The spin population of C2 in the guanine radical cation from energy bounds alone

The guanine radical cation, C₅H₅N₅O⁺, has the SMILES Nc1nc2[nH]cnc2c(=O)[nH]1 when neutral, whose order numbers its heavy atoms. It is held planar, with these (y, z) in Å: N1 (0.53, 2.82), C2 (0.14, 1.55), N3 (1.13, 0.61), C4 (0.69, −0.63), N5 (1.43, −1.78), C6 (0.54, −2.82), N7 (−0.74, −2.42), C8 (−0.68, −1.09), C9 (−1.74, −0.09), O10 (−2.94, −0.25), N11 (−1.18, 1.24), H on N1 (1.53, 3.01), H on N1 (−0.11, 3.60). The other hydrogens lie on the outer bisectors, with N–H = 1.01 Å and C–H = 1.09 Å. Ĥ is the Coulomb Hamiltonian of 7 of its 13 valence π electrons (70 electrons in all are frozen) in 7 orbitals: π₄² π₅² π₆² π₇¹ of Hartree–Fock (ROHF) in 6-31G, and the lowest 3 of the 4 virtual π combinations closest to the STO-3G space. Its rounded integrals define a finite-basis problem, not the continuum one. Energies are in mEh, with totals counted from E(ROHF) = −538.872 Eh. The spin-averaged Fock levels are π₄ −636 (26% on N7), π₅ −618 (32% on N11), π₆ −607 (27% on N1), π₇ −361 (30% on C8), π₈ −3 (38% on C2), π₉ 15 (33% on C9) and π₁₀ 84 (27% on C6). Percentages are uncertified weights of orbitals on atoms and, below, of vectors in excitations i → a of the ROHF determinant (only the largest are listed).

ψ is the lowest of 784 ²A″ states (in Cs), and A is the spin population of C2, n↑ − n↓ on that atom for the largest S_z. Operators are projected on these states. Atomic orbitals are the valence STO-3G functions, projected on all valence π orbitals, inactive ones included, and Löwdin-orthogonalized. Enclose ⟨A⟩ in ψ from the concavity of the lowest energy of Ĥ + λA, using a sharp floor under the second level and these trial states, found anew at each λ in fixed orbitals: configuration interaction truncated by excitation rank. Bounds are rounded outwards. Widths are taken from the printed bounds; other table entries, intermediate steps and diagnostics use unrounded values.

As exceptions, the worked example's bounds on ⟨A⟩, its δ, each λ* and ratios quoted in the text come from the printed numbers. The Ritz bound U is rounded up, and Temple's L down.

The ROHF value is 0.0305. A's spectrum lies between A₋ = −0.56 and A₊ = 0.56. With ψ as a trial state, the lowest ²A″ level of Ĥ + λ(A − 0.03) obeys E₀(λ) ≤ E₀(0) + λ(⟨A⟩ − 0.03). So ⟨A⟩ is enclosed by a Ritz bound U ≥ E₀(0) and Temple's L = E − σ²/(β − E) ≤ E₀(±λ), where E and σ are a trial state's mean energy and spread. β is the second level (at λ = 0, 51% π₆ → π₇) rounded down, and is proved by an untimed Cholesky factorization after lifting the lowest state. λ is in mEh.

CISDT (465 functions) has U = −29.85. At λ = 500, L = −37.602 − 23.999²/(72 + 37.602) ≈ −42.86, so ⟨A⟩ ≥ 0.03 + (−42.86 + 29.85)/500 ≈ 0.003. At λ = −200, L = −34.401 − 23.243²/(92 + 34.401) ≈ −38.68, so ⟨A⟩ ≤ 0.03 + (−29.85 + 38.68)/200 ≈ 0.075.
λ | E | σ | β | L | ⟨A⟩
−1000 | −310.90 | 30.3 | −216 | −320.61 | ≤ 0.321
−500 | −84.69 | 26.0 | 13 | −91.60 | ≤ 0.154
−200 | −34.40 | 23.2 | 92 | −38.68 | ≤ 0.075
−100 | −30.95 | 23.2 | 97 | −35.18 | ≤ 0.084
−50 | −30.19 | 23.3 | 97 | −34.45 | ≤ 0.122
0 | −29.86 | 23.3 | 96 | −34.18 | –
100 | −30.13 | 23.4 | 93 | −34.59 | ≥ −0.018
200 | −31.27 | 23.5 | 89 | −35.88 | ≥ −0.001
500 | −37.60 | 24.0 | 72 | −42.86 | ≥ 0.003
1000 | −53.88 | 25.4 | 28 | −61.75 | ≥ −0.002
2000 | −135.33 | 38.7 | −124 | −267.70 | ≥ −0.089

Summed over excited states, the uncertified curvature −E₀″(0) is χ = 2×0.0204²/127 (51% π₆ → π₇) + 2×0.0813²/244 (59% π₇ → π₈) + 2×0.0346²/261 (62% π₇ → π₉) + 2×0.0721²/292 (57% π₇ → π₁₀) + … ≈ 0.000133. If the uncertainty δ = U − L(0) = 4.33 and χ stayed constant, ±λ would give a width of 2δ/λ + χλ, which is least, 0.068, at λ* = √(8.66/0.000133) ≈ 260. Of the actual 0.072, rounding aside, about 55% comes from curvature, 42% from the errors of L and the rest from the error of U.

For each trial space, trying round λ in a range set by λ*, the excitation gap and A's spread, and with the width in units of 0.00246, the distance from ROHF's 0.03047 to the uncertified true 0.03293:
trial | dimension | ms each | δ | λ* | best λ tried | lower | upper | width
ROHF | 1 | <0.1 | 250 | 1900 | 500, −200 | A₋ | A₊ | 460
CIS | 25 | 0.2 | 210 | 1800 | ±1000 | −0.5 | A₊ | 430
CISD | 169 | 3 | 11 | 410 | 500, −200 | −0.02 | 0.13 | 61
CISDT | 465 | 18 | 4.3 | 260 | 500, −200 | 0.003 | 0.075 | 29
CISDTQ | 705 | 41 | 0.12 | 42 | ±50 | 0.027 | 0.039 | 4.9
CISDTQ5 | 777 | 55 | 0.013 | 14 | 20, −10 | 0.0309 | 0.0350 | 1.7

From CISDT to CISDTQ5, δ shrinks 330-fold and the width 18-fold. The ROHF value, 0.03047, is first excluded by CISDTQ5, and that proves that correlation in this space raises ⟨A⟩ by 0.0004 to 0.0046. ⟨A⟩ is positive, as CISDT is the first to prove. Of the uncertified shift, 0.00246, changes of spin occupation (chiefly π₄ +0.009, π₇ −0.031, π₈ +0.004, π₉ +0.010 and π₁₀ +0.004) supply 0.00114. The other 0.00132 is off-diagonal, A_pq times the spin density matrix, with its largest terms from π₇–π₁₀ (2×0.0616×0.0231 ≈ 0.0028), π₄–π₈ (2×0.0363×(−0.0268) ≈ −0.0019) and π₄–π₁₀ (2×0.0207×0.0327 ≈ 0.0014).